Closed-form bounds for a 14-site piece of the square lattice in the Hubbard model

The sites, with one orbital each, lie on a square grid:

 1   2
 3   4   5   6   7
 8   9  10  11  12
            13  14

The 19 nearest-neighbour bonds are 1–2, 3–4–5–6–7, 8–9–10–11–12, 13–14, 1–3, 2–4, 3–8, 4–9, 5–10, 6–11, 7–12, 11–13 and 12–14. The Hamiltonian is H = −t Σ hᵢⱼ + U Σ nᵢ↑nᵢ↓, where hᵢⱼ = Σσ (c†ᵢσ cⱼσ + h.c.) hops along a bond. Here t = 1 and U = 12, so energies are in units of t.

We bracket E₀, the lowest energy of this finite lattice model with 14 electrons, from the bond graph and its spectrum. Working figures are rounded, while bounds come from interval arithmetic.

Bounds are rounded outwards (lower ones down, upper ones up), and working figures to the nearest. Gaps and percentages come from the printed bounds, and a percentage after “at least” is rounded down.

The graph is bipartite, with the seven sites 1, 4, 6, 8, 10, 12 and 13 on one sublattice and seven on the other, so by Lieb's theorem the ground state has spin 0. Its adjacency matrix A has no zero eigenvalues, and the eigenvalues are ±x, where y = x² solves y⁷ − 19y⁶ + 123y⁵ − 331y⁴ + 392y³ − 191y² + 30y − 1 = 0. So x = 2.924, 2.422, 1.497, 1.179, 0.840, 0.448 and 0.213. Dropping the repulsion gives E₀ ≥ −2Σx ≥ −19.047.

At half filling the repulsion equals 6Σ(nᵢ − 1)². Give each site all of its repulsion and half of each hop. Its d neighbours act as one orbital with hopping √d/2, so that star's lowest energy is 3 − √(9 + d). With six of degree 2, six of degree 3 and two of degree 4, E₀ ≥ −6×0.3167 − 6×0.4642 − 2×0.6056 = −5.8966.

Langer and Mattis's bound splits H − 42 by spin, into two copies of Tσ + 3Σsᵢ(nᵢσ − ½), where Tσ is one spin's hopping and sᵢ = 2nᵢ,−σ − 1 = ±1 is conserved. With s the diagonal matrix of those signs, each is at least −½tr√(A² + 9 − 3(As + sA)). Changing sign on one sublattice reverses only the last term, so by concavity it can be dropped:
E₀ ≥ 42 − tr√(A² + 9) ≈ 42 − 2(4.189 + 3.856 + 3.353 + 3.223 + 3.115 + 3.033 + 3.008) = −5.554, and the certified bound is E₀ ≥ −5.555.

Counting closed walks avoids the eigenvalues. From tr A² = 38, Jensen's inequality gives E₀ ≥ 42 − 14√(19/7 + 9) ≥ −5.917. The graph has 19 bonds, 36 two-bond paths, 68 three-bond paths, 14 three-armed stars, six 4-cycles, 24 tailed 4-cycles and five 6-cycles, so tr A⁴ = 2×19 + 4×36 + 8×6 = 230 and tr A⁶ = 2×19 + 12×36 + 6×68 + 12×14 + 48×6 + 12×24 + 12×5 = 1682. The Gauss rule with these moments of y = x² has nodes at the roots of 74y² − 617y + 459, 0.826 and 7.512, with weights 10.046 and 3.954. It can only overestimate √(y + 9), whose fourth derivative is negative, so E₀ ≥ −5.558, which recovers 99% of the 0.362 that Jensen lost.

For upper bounds, let the two spins fill the negative levels of −A with opposite staggered potentials ±Δ. At Δ = 5.8, with ω = √(x² + Δ²), each eigenvalue ±x contributes −x²/ω to the hopping energy and Δ/ω to the total staggered moment.

x | eigenvalues | ω | x²/ω | Δ/ω
2.924 | 2 | 6.495 | 1.316 | 0.893
2.422 | 2 | 6.285 | 0.933 | 0.923
1.497 | 2 | 5.990 | 0.374 | 0.968
1.179 | 2 | 5.919 | 0.235 | 0.980
0.840 | 2 | 5.861 | 0.120 | 0.990
0.448 | 2 | 5.817 | 0.035 | 0.997
0.213 | 2 | 5.804 | 0.008 | 0.999

The hopping energy is −6.042, and the moment per site is m = 0.9643. Each site's double occupancy is (1 − mᵢ²)/4, and uneven moments only lower the total, so this spin-density wave's repulsion is at most 42(1 − m²) ≈ 2.945, and E₀ ≤ −3.096. A self-consistent unrestricted determinant reaches −3.099, with |n↑ − n↓| = 0.97 (1, 2, 7, 8, 13, 14), 0.96 (3, 5, 6, 9, 10, 12) and 0.95 (4, 11) on the sites in brackets.

A product of singlets puts the two-electron ground state on 1–2, 3–8, 4–9, 5–10, 6–7, 11–13 and 12–14 (6 − √40 = −0.32456 each). The other 12 bonds average to zero, so E₀ ≤ −2.271.

With the unrestricted determinant, −5.555 ≤ E₀ ≤ −3.099, a gap of 79% of that state's binding energy from separate sites. A matrix-product state of bond dimension 200 reaches −3.913, so at least 33% of that gap is on the upper side. The ground state is also a trial state at any other U′, with energy E₀ + (U′ − 12)D, where D = Σ⟨nᵢ↑nᵢ↓⟩. Langer and Mattis's bound is −8.925 at U′ = 6 and −2.510 at U′ = 29.5, so (−2.510 + 3.913)/17.5 ≤ D ≤ (−3.913 + 8.925)/6. The mean double occupancy D/14 therefore lies between 0.005 and 0.060.